Quantum Max Cut on a 3-regular bipartite graph with 12 vertices and 18 edges, with weights

On 12 qubits, hᵢⱼ = (1 − SWAPᵢⱼ)/2 projects on a singlet. Bound the top eigenvalue λ of Σ w hᵢⱼ over the 18 edges:
w = 2 on 2–3, 2–5, 3–4, 3–6, 4–5, 5–6
w = 1 on 1–2, 1–8, 1–10, 4–11, 6–7, 7–8, 7–12, 8–9, 9–10, 9–12, 10–11, 11–12

Bounds are rounded outwards (lower ones down, upper ones up). Percentages come from the printed bounds, and the share of λ that the matching achieves is rounded down.

Any state's score bounds λ from below. A maximum cut, {1,3,5,7,9,11} | {2,4,6,8,10,12}, takes every edge, and scores 24/2 as a product state. Singlets on the matching 1–2, 3–6, 4–5, 7–12, 8–9, 10–11 leave 1/4 on the other edges, and score 8 + 16/4 = 12.

From above, a star of d edges has Σh ≤ (d+1)/2, so the positive parts of 2⟨h⟩ − 1 form a fractional matching. Its dual, yᵢ + yⱼ ≥ w with y = 2 on {3,5} and 1 on {1,7,9,11} (0 elsewhere), gives λ ≤ (24 + 8)/2 = 16.

Squares of Hermitian operators are nonnegative, and expand by h² = h and {hᵢⱼ, hᵢₖ} = (hᵢⱼ + hᵢₖ − hⱼₖ)/2. Images are under the 12 symmetries generated by (3 5), (4 6)(7 11)(8 10) and (1 7)(2 6)(10 12).
  (2 − (h₁,₂ + h₂,₃ + h₂,₅))² = 4 − 2(h₁,₂ + h₂,₃ + h₂,₅) − 0.5(h₁,₃ + h₁,₅ + h₃,₅), weight 1, 3 images
  (2 − (h₂,₃ + h₃,₄ + h₃,₆))² = 4 − 2(h₂,₃ + h₃,₄ + h₃,₆) − 0.5(h₂,₄ + h₂,₆ + h₄,₆), weight 1, 2 images
  (2 − (h₁,₈ + h₇,₈ + h₈,₉))² = 4 − 2(h₁,₈ + h₇,₈ + h₈,₉) − 0.5(h₁,₇ + h₁,₉ + h₇,₉), weight 1, 3 images
The weighted sum is ≥ 0, with constant 3×4 + 2×4 + 3×4 = 32. Dropping non-edges, each coefficient of −h should reach 2w:
  1–2, 4–11, 6–7: 2
  1–8, 1–10, 7–8, 7–12, 10–11, 11–12: 2
  2–3, 2–5, 3–4, 3–6, 4–5, 5–6: 2×2 = 4
  8–9, 9–10, 9–12: 2
So λ ≤ 32/2 = 16.

Diagonalization certifies 15.41654 ≤ λ ≤ 15.41655. Measured from the lower end, the stars are 3.8% off and these squares 3.8%. At level k of a hierarchy, a semidefinite program finds the best sum of squares of degree-k polynomials in Paulis or swaps:
  Pauli level 1 (17 moments): λ ≤ 24.0001, 56% off
  swap level 1 (233 moments): λ ≤ 15.5617, 0.94% off
  Pauli level 2 (233 moments, 0.2 s): λ ≤ 15.4634, 0.30% off
  swap level 1 plus products of two edges (756 moments, 1 s): λ ≤ 15.41661, <0.001% off

Uncertified ⟨h⟩ at swap level 1 (in brackets, the top eigenstate), for one edge of each symmetry class: 0.60 (0.56) on 1–2, 0.65 (0.65) on 1–8, 0.66 (0.66) on 2–3, 0.65 (0.65) on 8–9. The relaxation puts 4.018 on the 10 pairs within {2…6}, where a total spin ≥ 1/2 allows (5 − 1)(5 + 3)/8 = 4. That constraint alone gives 15.5552, closing 4% of the gap.

Total spin 6 scores 0. For each lower total spin S, the top eigenvalue, and its bound from swap level 1 with ⟨hS²⟩ = S(S+1)⟨h⟩ imposed:
  S = 5, irrep [11,1], dimension 12 − 1 = 11: x/2 ≈ 5.245, where x⁴ − 20x³ + 124x² − 268x + 144 = 0; bound 5.245
  S = 4, irrep [10,2], dimension 66 − 12 = 54: 8.551; bound 8.716
  S = 3, irrep [9,3], dimension 220 − 66 = 154: 11.314; bound 11.611
  S = 2, irrep [8,4], dimension 495 − 220 = 275: 13.435; bound 13.702
  S = 1, irrep [7,5], dimension 792 − 495 = 297: 14.779; bound 14.984
  S = 0, irrep [6,6], dimension 924 − 792 = 132: 15.417; bound 15.559
Only S = 0 has a bound reaching λ.

By the printed squares alone, the matching achieves 12/16 ≥ 75.0% of λ.